A one-dimensional mixture of one Bose gas and two Fermi gases with contact repulsion

Spinless particles fill an infinite line, with ħ = 1, total density 1 and pair potentials λc δ(x − x′). We bound the ground-state energy per particle, E, at λ = 0.02, 0.1, 1 and 10.

Species | Density | Mass | c with A | c with B | c with C
A (boson) | 0.5 | 1 | 6 | 6 | 2
B (fermion) | 0.2 | 1 | 6 | – | 4
C (fermion) | 0.3 | 1 | 2 | 4 | –

Bounds on E and e(γ) are rounded outwards (lower ones down, upper ones up). Gaps come from the printed numbers.

A Lieb–Liniger gas of density n, inverse mass μ and coupling g has the energy density μn³e(γ)/2, with γ = g/(μn). Here e rises from γ at weak coupling to π²/3, and is enclosed from its integral equation, at the unrounded γ. The lowest state of any symmetry is bosonic, so this is a lower bound for any set of species that share μ and g. Split H into such pieces, where the μ's of those that hold a species add to at most its 1/mass, and the g's of those that hold a pair to at most its λc. The pieces' energies add to a lower bound. Like fermions never meet, so their coupling counts as ∞.

λ | Piece | n | μ | g | γ | e(γ) ≥ | Energy
0.02 | ABC | 1 | 0.048 | 0.04 | 0.833 | 0.5547 | 0.01331
0.02 | AB | 0.7 | 0.19 | 0.08 | 0.602 | 0.4266 | 0.01390
0.02 | BC | 0.5 | 0.016 | 0.04 | 5.00 | 1.768 | 0.00177
0.02 | B | 0.2 | 0.746 | ∞ | ∞ | 3.289 | 0.00981
0.02 | C | 0.3 | 0.936 | ∞ | ∞ | 3.289 | 0.04156
So E ≥ 0.0803.
0.1 | ABC | 1 | 0.22 | 0.2 | 0.909 | 0.5938 | 0.0653
0.1 | AB | 0.7 | 0.7 | 0.4 | 0.816 | 0.5457 | 0.0655
0.1 | BC | 0.5 | 0.076 | 0.2 | 5.26 | 1.811 | 0.0086
0.1 | B | 0.2 | 0.004 | ∞ | ∞ | 3.289 | 0.0001
0.1 | C | 0.3 | 0.704 | ∞ | ∞ | 3.289 | 0.0313
So E ≥ 0.170.
1 | ABC | 1 | 0.53 | 2 | 3.77 | 1.536 | 0.4070
1 | AB | 0.7 | 0.468 | 4 | 12.2 | 2.445 | 0.1962
1 | B | 0.2 | 0.002 | ∞ | ∞ | 3.289 | 0.00003
1 | C | 0.3 | 0.47 | ∞ | ∞ | 3.289 | 0.0209
So E ≥ 0.624. Unused coupling: BC 2.
10 | ABC | 1 | 1 | 20 | 20.0 | 2.724 | 1.3620
So E ≥ 1.362. Unused coupling: AA 40, AB 40, BC 20.

From above, a group of species shares one Lieb–Liniger wavefunction, with μ averaged over its particles and g over its pairs. Groups that overlap are independent, and add the mean field λc n n′ for each two of their species. Separate domains divide the line; n is then the density inside one, and its energy is weighted by its share.

λ | Group | Domain (share) | n | μ | g | γ | e(γ) ≤ | Energy
0.02 | A | 1 (1) | 0.5 | 1 | 0.12 | 0.240 | 0.1939 | 0.01212
0.02 | B | 1 (1) | 0.2 | 1 | ∞ | ∞ | 3.290 | 0.01316
0.02 | C | 1 (1) | 0.3 | 1 | ∞ | ∞ | 3.290 | 0.04442
Mean field adds 0.02280, so E ≤ 0.0925.
0.1 | A | 1 (1) | 0.5 | 1 | 0.6 | 1.20 | 0.7334 | 0.0458
0.1 | B | 1 (1) | 0.2 | 1 | ∞ | ∞ | 3.290 | 0.0132
0.1 | C | 1 (1) | 0.3 | 1 | ∞ | ∞ | 3.290 | 0.0444
Mean field adds 0.1140, so E ≤ 0.218.
1 | A | 1 (0.73) | 50/73 | 1 | 6 | 8.76 | 2.215 | 0.2598
1 | C | 1 (0.73) | 30/73 | 1 | ∞ | ∞ | 3.290 | 0.0833
1 | B | 2 (0.27) | 20/27 | 1 | ∞ | ∞ | 3.290 | 0.1805
Mean field adds 0.4110, so E ≤ 0.935.
10 | A | 1 (0.49) | 50/49 | 1 | 60 | 58.8 | 3.078 | 0.8012
10 | BC | 2 (0.51) | 50/51 | 1 | ∞ | ∞ | 3.290 | 0.7906
So E ≤ 1.592.

Method | λ = 0.02 | λ = 0.1 | λ = 1 | λ = 10
E ≥, pieces of one species (0.03 s per λ) | 0.0696 | 0.103 | 0.209 | 0.256
E ≥, pieces of up to two species (0.05 s) | 0.0766 | 0.152 | 0.514 | 0.763
E ≥, pieces of up to three species (0.06 s) | 0.0803 | 0.170 | 0.624 | 1.362
E ≤, all independent | 0.0925 | 0.218 | 1.350 | 11.657
E ≤, one group | 1.6450 | 1.645 | 1.645 | 1.645
E ≤, all apart | 0.3768 | 0.602 | 1.240 | 1.593
E ≤, best grouping | 0.0925 | 0.218 | 0.935 | 1.592
best gap/upper bound | 13% | 22% | 33% | 14%